The spectral gap from a supersymmetric partner

(a) On the line let W = x³ − 3x²/2 − x/4 and H₋ = −d²/dx² + W² − W′. Bound the gap Δ above its ground state.
(b) As in (a), with W = 3x³/2 − 3x²/2 − x/4.
(c) As in (a), with W = 3x³ − 3x²/2 − x/4.

Bounds are rounded outwards (lower ones down, upper ones up). Percentages come from the rounded numbers as printed.

(a) With Q = d/dx + W, H₋ = Q†Q annihilates the normalizable exp(−∫W). QQ† has the same spectrum without that zero, so Δ is the lowest level of H = QQ† = −d²/dx² + V, with V = W² + W′. Here V = x⁶ − 3x⁵ + 7x⁴/4 + 3x³/4 + 49x²/16 − 3x − 1/4.

The Bakry–Émery bound Δ ≥ inf 2W′ says nothing, as 2W′ = 6x² − 6x − 1/2 gets down to about −2.0.

For real w(x), integrating ‖ψ′ + wψ‖² by parts gives H = A†A + U, with A = d/dx + w and U = V + w′ − w². As A†A ≥ 0, Δ ≥ inf U, and a number lies under U if the difference can be written with no negative term.

With w = bx + a, U = x⁶ − 3x⁵ + 7x⁴/4 + 3x³/4 + (49/16 − b²)x² − (2ab + 3)x − a² + b − 1/4, and inf U is largest near a = −0.813 and b = 1.69. For w = 17x/10 − 17/20,
  w′ = 17/10 and w² = 289x²/100 − 289x/100 + 289/400
  U = x⁶ − 3x⁵ + 7x⁴/4 + 3x³/4 + 69x²/400 − 11x/100 + 291/400
  U − 7/10 = (11/100)(x − 1/2)² + x²(x² − 3x/2 − 1/4)² ≥ 0
so Δ ≥ 7/10 = 0.7.

No orthogonality is needed for an upper bound on the partner. Take ψ = φ = e^(−(x − 1/2)²), so that ψ′/φ = 1 − 2x. Averaging over the normalized φ², x is Gaussian with mean 1/2 and variance 1/4, so ⟨x⟩ = 1/2, ⟨x²⟩ = 1/2, ⟨x³⟩ = 1/2, ⟨x⁴⟩ = 5/8, ⟨x⁵⟩ = 13/16 and ⟨x⁶⟩ = 19/16. Then
  kinetic = ⟨4x² − 4x + 1⟩ = 2 − 2 + 1 = 1
  potential = ⟨x⁶ − 3x⁵ + 7x⁴/4 + 3x³/4 + 49x²/16 − 3x − 1/4⟩ = 19/16 − 39/16 + 35/32 + 3/8 + 49/32 − 3/2 − 1/4 = 0
and Δ ≤ 1.

So 0.700 ≤ Δ ≤ 1.000, a gap of 31% of Δ itself. Numerically (uncertified) Δ ≈ 0.9804. On the same scale the lower bound misses it by 29%, and the upper by 2.0%.

(b) Here V = 9x⁶/4 − 9x⁵/2 + 3x⁴/2 + 3x³/4 + 73x²/16 − 3x − 1/4.

The Bakry–Émery bound Δ ≥ inf 2W′ says nothing, as 2W′ = 9x² − 6x − 1/2 gets down to about −1.5.

With w = ax, U = 9x⁶/4 − 9x⁵/2 + 3x⁴/2 + 3x³/4 + (73/16 − a²)x² − 3x + a − 1/4, and inf U is largest near a = 1.49. For w = 3x/2,
  w′ = 3/2 and w² = 9x²/4
  U = 9x⁶/4 − 9x⁵/2 + 3x⁴/2 + 3x³/4 + 37x²/16 − 3x + 5/4
  U − 1/4 = (9/4)(x − 2/3)² + (9/4)x²(x² − x − 1/6)² ≥ 0
so Δ ≥ 1/4 = 0.25.

With w = bx + a, U = 9x⁶/4 − 9x⁵/2 + 3x⁴/2 + 3x³/4 + (73/16 − b²)x² − (2ab + 3)x − a² + b − 1/4, and inf U is largest near a = −0.705 and b = 2.12. For w = 21x/10 − 7/10,
  w′ = 21/10 and w² = 441x²/100 − 147x/50 + 49/100
  U = 9x⁶/4 − 9x⁵/2 + 3x⁴/2 + 3x³/4 + 61x²/400 − 3x/50 + 34/25
  U − 27/20 = (9/100)(x − 1/3)² + (9/4)x²(x² − x − 1/6)² ≥ 0
so Δ ≥ 27/20 = 1.35.

Take ψ = φ = e^(−5(x − 1/3)²/4), so that ψ′/φ = 5/6 − 5x/2. Averaging over the normalized φ², x is Gaussian with mean 1/3 and variance 1/5, so ⟨x⟩ = 1/3, ⟨x²⟩ = 14/45, ⟨x³⟩ = 32/135, ⟨x⁴⟩ = 538/2025, ⟨x⁵⟩ = 338/1215 and ⟨x⁶⟩ = 6532/18225. Then
  kinetic = ⟨25x²/4 − 25x/6 + 25/36⟩ = 35/18 − 25/18 + 25/36 = 5/4
  potential = ⟨9x⁶/4 − 9x⁵/2 + 3x⁴/2 + 3x³/4 + 73x²/16 − 3x − 1/4⟩ = 1633/2025 − 169/135 + 269/675 + 8/45 + 511/360 − 1 − 1/4 = 973/3240
and Δ ≤ 5/4 + 973/3240 = 5023/3240 < 1.551.

So 1.350 ≤ Δ ≤ 1.551, a gap of 13% of Δ itself. Numerically (uncertified) Δ ≈ 1.5280. On the same scale the lower bounds 0.250 and 1.350 miss it by 84% and 12%, and the upper by 1.5%.

(c) Here V = 9x⁶ − 9x⁵ + 3x⁴/4 + 3x³/4 + 145x²/16 − 3x − 1/4.

The Bakry–Émery bound Δ ≥ inf 2W′ says nothing, as 2W′ = 18x² − 6x − 1/2 gets down to about −1.0.

With w = ax, U = 9x⁶ − 9x⁵ + 3x⁴/4 + 3x³/4 + (145/16 − a²)x² − 3x + a − 1/4, and inf U is largest near a = 2.38. For w = 2x,
  w′ = 2 and w² = 4x²
  U = 9x⁶ − 9x⁵ + 3x⁴/4 + 3x³/4 + 81x²/16 − 3x + 7/4
  U − 13/10 = 5(x − 3/10)² + 9x²(x² − x/2 − 1/12)² ≥ 0
so Δ ≥ 13/10 = 1.3.

With w = bx + a, U = 9x⁶ − 9x⁵ + 3x⁴/4 + 3x³/4 + (145/16 − b²)x² − (2ab + 3)x − a² + b − 1/4, and inf U is largest near a = −0.502 and b = 3.01. For w = 3x − 1/2,
  w′ = 3 and w² = 9x² − 3x + 1/4
  U = 9x⁶ − 9x⁵ + 3x⁴/4 + 3x³/4 + x²/16 + 5/2
  U − 5/2 = 9x⁶ − 9x⁵ + 3x⁴/4 + 3x³/4 + x²/16 = 9x²(x² − x/2 − 1/12)² ≥ 0
so Δ ≥ 5/2 = 2.5.

Take ψ = φ = e^(−2(x − 1/6)²), so that ψ′/φ = 2/3 − 4x. Averaging over the normalized φ², x is Gaussian with mean 1/6 and variance 1/8, so ⟨x⟩ = 1/6, ⟨x²⟩ = 11/72, ⟨x³⟩ = 29/432, ⟨x⁴⟩ = 355/5184, ⟨x⁵⟩ = 1399/31104 and ⟨x⁶⟩ = 18773/373248. Then
  kinetic = ⟨16x² − 16x/3 + 4/9⟩ = 22/9 − 8/9 + 4/9 = 2
  potential = ⟨9x⁶ − 9x⁵ + 3x⁴/4 + 3x³/4 + 145x²/16 − 3x − 1/4⟩ = 18773/41472 − 1399/3456 + 355/6912 + 29/576 + 1595/1152 − 1/2 − 1/4 = 32519/41472
and Δ ≤ 2 + 32519/41472 < 2.785.

So 2.500 ≤ Δ ≤ 2.785, a gap of 10% of Δ itself. Numerically (uncertified) Δ ≈ 2.7387. On the same scale the lower bounds 1.300 and 2.500 miss it by 53% and 8.7%, and the upper by 1.7%.